Ground-state positivity for the transverse-field Ising model on a triangle with a tail

Each site has a spin ½ with Pauli matrices X, Y, Z, and a string is a product of these. Without a trial state, bound ⟨O⟩ from below in every ground state, for
  (a) H = Z₁Z₂ + 3Z₁Z₃ + 3Z₂Z₃ + 3Z₃Z₄ − 5X₁ − 5X₂ − 5X₃ − X₄
    O = −Z₁Z₃
  (b) H = 3Z₁Z₂ + 3Z₁Z₃ + 3Z₂Z₃ + 3Z₃Z₄ − 2X₁ − 2X₂ − 2X₃ − 2X₄
    O = X₄
  (c) H = −3Z₁Z₂ − Z₁Z₃ − 3Z₂Z₃ − Z₃Z₄ − 5X₁ − 3X₂ − X₃ − 3X₄
    O = X₁
  (d) H = Z₁Z₂ + Z₁Z₃ + Z₂Z₃ + Z₃Z₄ − X₁ − 5X₂ − 4X₃ − X₄
    O = X₄

Lower bounds are rounded down. Percentages come from the rounded numbers as printed.

(a) No operator A can lower a ground state's energy E₀, so ⟨A†[H, A]⟩ = ⟨A†(H − E₀)A⟩ ≥ 0. Write Re for the Hermitian part. Squares have nonnegative means in any state. A commutator with H has mean 0 in any eigenstate. Take
  A₁ = 4Y₁ + iX₁Z₃ + 4iZ₁
    [H, A₁] = −8iX₁Z₂ − 2Y₁Z₂Z₃ − 24iX₁Z₃ − 46Y₁ − 40iZ₁ − 10X₁Y₃
    Re(A₁†[H, A₁]) = −368 − 34Z₁Z₂ − 16Z₂Z₃ − 142Z₁Z₃ + 8X₁Z₂Z₃ + 344X₁ + 10X₃ − 40Y₁Y₃
  A₂ = 9Y₁ + 3iX₁Z₃ + iX₁Z₂ + 9iZ₁
    A₂†A₂ = 172 + 54Z₁Z₃ + 18Z₁Z₂ − 162X₁ + 6Z₂Z₃
  i[H, Y₁Z₃]/2 = X₁Z₂Z₃ + 3X₁ + 5Z₁Z₃ − 5Y₁Y₃, whose mean is 0
Let W = 9Re(A₁†[H, A₁]) + 17A₂†A₂ − 72(i[H, Y₁Z₃]/2), and compare it with O term by term:
operator | coefficient in W | in 720·O
Z₁Z₃ | 9·(−142) + 17·54 − 72·5 = −720 | −720
Z₁Z₂ | 9·(−34) + 17·18 = 0 | 0
Z₂Z₃ | 9·(−16) + 17·6 = −42 | 0
X₁Z₂Z₃ | 9·8 − 72 = 0 | 0
X₁ | 9·344 + 17·(−162) − 72·3 = 126 | 0
X₃ | 9·10 = 90 | 0
Y₁Y₃ | 9·(−40) − 72·(−5) = 0 | 0
1 | 9·(−368) + 17·172 = −388 | 0
So 720·O = W + 388 + 42Z₂Z₃ − 126X₁ − 90X₃. As ⟨W⟩ ≥ 0 and no string's mean exceeds 1 in size, ⟨O⟩ ≥ (388 − 42 − 126 − 90)/720 = 13/72 ≥ 0.1805.

Numerically (uncertified) the mean is 0.293, of which the bound proves 62%.

(b) Take
  A₁ = 7Z₄ − 4iY₄
    [H, A₁] = −24Z₃X₄ + 28iY₄ − 16Z₄
    Re(A₁†[H, A₁]) = −224 − 96Z₃Z₄ + 260X₄
  A₂ = 8Y₄ + 5iZ₄ + 6iZ₃X₄
    A₂†A₂ = 125 − 80X₄ + 96Z₃Z₄
Let W = Re(A₁†[H, A₁]) + A₂†A₂:
operator | in W | in 180·O
X₄ | 260 − 80 = 180 | 180
Z₃Z₄ | −96 + 96 = 0 | 0
1 | −224 + 125 = −99 | 0
So 180·O = W + 99. As ⟨W⟩ ≥ 0, ⟨O⟩ ≥ 0.55.

Numerically the mean is 0.762, of which the bound proves 72%.

(c) Take
  A₁ = 4Z₁ − 3iY₁
    [H, A₁] = 18X₁Z₂ + 6X₁Z₃ + 40iY₁ − 30Z₁
    Re(A₁†[H, A₁]) = −240 + 54Z₁Z₂ + 18Z₁Z₃ + 250X₁
  A₂ = 6X₁ − 8Z₁Z₂ + 9iY₁Z₂ + iY₁Z₃
    A₂†A₂ = 182 − 108Z₁Z₂ − 12Z₁Z₃ − 144X₁ − 16X₁Z₂Z₃ + 18Z₂Z₃
  i[H, Y₁Z₃]/2 = −3X₁Z₂Z₃ − X₁ + 5Z₁Z₃ − Y₁Y₃, whose mean is 0
Let W = 2Re(A₁†[H, A₁]) + A₂†A₂ − 5(i[H, Y₁Z₃]/2):
operator | in W | in 361·O
X₁ | 2·250 − 144 − 5·(−1) = 361 | 361
Z₁Z₂ | 2·54 − 108 = 0 | 0
Z₁Z₃ | 2·18 − 12 − 5·5 = −1 | 0
X₁Z₂Z₃ | −16 − 5·(−3) = −1 | 0
Z₂Z₃ | 18 | 0
Y₁Y₃ | −5·(−1) = 5 | 0
1 | 2·(−240) + 182 = −298 | 0
So 361·O = W + 298 + Z₁Z₃ + X₁Z₂Z₃ − 18Z₂Z₃ − 5Y₁Y₃. Thus ⟨O⟩ ≥ (298 − 1 − 1 − 18 − 5)/361 = 273/361 ≥ 0.7562.

Numerically the mean is 0.855, of which the bound proves 88%.

(d) Take
  A₁ = 4Z₄ − 3iY₄
    [H, A₁] = −6Z₃X₄ + 8iY₄ − 6Z₄
    Re(A₁†[H, A₁]) = −48 − 18Z₃Z₄ + 50X₄
  A₂ = 2 + 3Z₃Z₄ − 2iZ₃Y₄
    A₂†A₂ = 17 + 12Z₃Z₄ − 12X₄
Let W = 2Re(A₁†[H, A₁]) + 3A₂†A₂:
operator | in W | in 64·O
X₄ | 2·50 + 3·(−12) = 64 | 64
Z₃Z₄ | 2·(−18) + 3·12 = 0 | 0
1 | 2·(−48) + 3·17 = −45 | 0
So 64·O = W + 45. Thus ⟨O⟩ ≥ 45/64 ≥ 0.7031.

Numerically the mean is 0.976, of which the bound proves 72%.